Anticommutation bounds for the Kitaev model on a 6-site fragment of the square lattice

With Pauli matrices X, Y, Z on 6 sites, H is the sum of
−3XᵢXⱼ on i–j = 1–3, 2–5
−YᵢYⱼ on i–j = 3–6, 4–5
−ZᵢZⱼ on i–j = 2–3, 5–6
Bound its lowest eigenvalue E₀.

Bounds are rounded outwards (lower ones down, upper ones up). Percentages come from the printed bounds.

The 6 terms alone give E₀ ≥ −2×3 − 4×1 = −10. If strings P anticommute in pairs, (Σ cP)² = Σ c². Split H into such groups, and add up their minima:
  −3X₁X₃ − Y₃Y₆ − Z₂Z₃ ≥ −√11
  −3X₂X₅ − Y₄Y₅ − Z₅Z₆ ≥ −√11
So E₀ ≥ −2×√11 ≥ −6.634.

From above, take a stabilizer state with X₁X₃ = X₂X₅ = +1. The other 4 terms average 0, as each anticommutes with one of these (Y₃Y₆ with X₁X₃, Y₄Y₅ with X₂X₅, Z₂Z₃ with X₁X₃, Z₅Z₆ with X₂X₅). So E₀ ≤ −2×3 = −6.

Diagonalization certifies −6.60556 ≤ E₀ ≤ −6.60555. Relative to that upper bound, the groups are 0.43% off and the stabilizer state 9.2%. A moment bound minimizes ⟨H⟩ requiring only ⟨O†O⟩ ≥ 0, for O in the span of 1 and:
  the 18 single Paulis (6 moments after symmetry): no gain over −10
  the 6 terms, knowing only which anticommute (Lovász): E₀ ≥ −6.634, 0.43% off
  the terms, with their true products (13 moments): E₀ ≥ −6.634, 0.43% off
  + all strings on a site or bond (22 moments): E₀ ≥ −6.634, 0.43% off
  + products of touching terms (28 moments): E₀ ≥ −6.60556, <0.001% off
  + products of any two terms (28 moments): E₀ ≥ −6.60556, <0.001% off

Uncertified means of each type of term:
term | Lovász | last relaxation | a ground state
XX | 0.905 | 0.902 | 0.902
YY | 0.302 | 0.319 | 0.319
ZZ | 0.302 | 0.277 | 0.277